Temple and Schur bounds for Mn₄ as a square

All 4 sites are Mn²⁺ (s = 5/2). H = Σ J Sᵢ·Sⱼ over 4 bonds (model values, cm⁻¹):
J = 4 on 2–3
J = 3 on 1–4, 3–4
J = 2 on 1–2
Bound E(S), the lowest energy of total spin S, and find the ground state's spin.

Bounds are rounded outwards (lower ones down, upper ones up), and the squared elements w and the terms of Schur's sum are rounded up. Errors and differences come from the printed numbers.

With S(…) summing spins, H is H₀ = 3 S(1,3)·S(2,4) plus V = −S₁·S₂ + S₂·S₃. If S(1,3) and S(2,4) have spins a and b, H₀ has Kambe's levels ε = −1.5 a(a+1) − 1.5 b(b+1) + 1.5 S(S+1). Piece by piece,
  −S₁·S₂ ≥ −(5/2)×(5/2) = −6.25
  S₂·S₃ ≥ −(5/2)×(5/2 + 1) = −8.75
So V ≥ −6.25 − 8.75 = −15.

By Weyl, a sector's nth level is at least its nth ε − 15; ρ is this bound for n = 2. Its first Kambe state has ⟨H⟩ = η ≥ E, where each bond of V adds J × projection factors × the dot product of the groups it joins. V's squared elements w to other states follow from 6j symbols, and only nonzero ones are listed. Temple gives E ≥ η − Σw/(ρ − η) if η < ρ. The Schur complement gives E ≥ L if L < ρ and Σ w/(ε − 15 − L) ≤ η − L.

S = 0, 6 multiplets: (a, b) = (5, 5) at ε = −90, (4, 4) at −60, (3, 3) at −36, (2, 2) at −18, …
  η = −90 − 1×(1/2)×(1/2)×(−30) + 1×(1/2)×(1/2)×(−30) = −90, and ρ = −75.
  To (4, 4) at −60: w = (−1 − 1)²×275/144 < 7.639
  Temple: E ≥ −90 − 7.639/15 ≥ −90.510.
  Schur: L = −90.494 works, as 7.639/15.494 ≤ 0.4931 ≤ 0.494.

S = 1, 15 multiplets: (a, b) = (5, 5) at ε = −87, (4, 5) at −72, (5, 4) at −72, (4, 4) at −57, …
  η = −87 − 1×(1/2)×(1/2)×(−29) + 1×(1/2)×(1/2)×(−29) = −87, and ρ = −87.
  To (4, 5) at −72: w = (−1 − 1)²×3/8 = 1.5
  To (4, 4) at −57: w = (−1 − 1)²×11/6 < 7.334
  Temple fails, as η ≥ ρ.
  Schur: L = −88.468 works, as 1.5/1.468 + 7.334/16.468 ≤ 1.0218 + 0.4454 = 1.4672 ≤ 1.468.

S = 2, 21 multiplets: (a, b) = (5, 5) at ε = −81, (4, 5) at −66, (5, 4) at −66, (3, 5) at −54, …
  η = −81 − 1×(1/2)×(1/2)×(−27) + 1×(1/2)×(1/2)×(−27) = −81, and ρ = −81.
  To (4, 5) at −66: w = (−1 − 1)²×13/12 < 4.334
  To (4, 4) at −51: w = (−1 − 1)²×91/54 < 6.741
  Temple fails, as η ≥ ρ.
  Schur: L = −83.286 works, as 4.334/2.286 + 6.741/17.286 ≤ 1.8959 + 0.39 = 2.2859 ≤ 2.286.

S = 3, 24 multiplets: (a, b) = (5, 5) at ε = −72, (4, 5) at −57, (5, 4) at −57, (3, 5) at −45, …
  η = −72 − 1×(1/2)×(1/2)×(−24) + 1×(1/2)×(1/2)×(−24) = −72, and ρ = −72.
  To (4, 5) at −57: w = (−1 − 1)²×49/24 < 8.167
  To (4, 4) at −42: w = (−1 − 1)²×637/432 < 5.899
  Temple fails, as η ≥ ρ.
  Schur: L = −75.027 works, as 8.167/3.027 + 5.899/18.027 ≤ 2.6981 + 0.3273 = 3.0254 ≤ 3.027.

Diagonalization certifies −90.25649 ≤ E(0) ≤ −90.25648. Errors from that upper end, relative to η − E ≈ −90 + 90.25648 = 0.25648, with Schur and Ritz keeping the lowest Kambe states exactly:
  Weyl: ≥ −105 (5748%)
  Temple: ≥ −90.510 (98.8%)
  1 state: ≥ −90.494 (93%), ≤ −90 (100%)
  2 states: ≥ −90.2580 (0.59%), ≤ −90.2525 (1.6%)
  3 states: ≥ −90.25651 (0.012%), ≤ −90.25643 (0.019%)

For other spins Weyl gives E(4) ≥ −75 from (5, 5), E(5) ≥ −60 from (5, 5), E(6) ≥ −42 from (5, 5), and no less for the rest. So S = 0 is lowest, by between −88.468 + 90.25648 = 1.78848 and −87 + 90.25649 = 3.25649 cm⁻¹.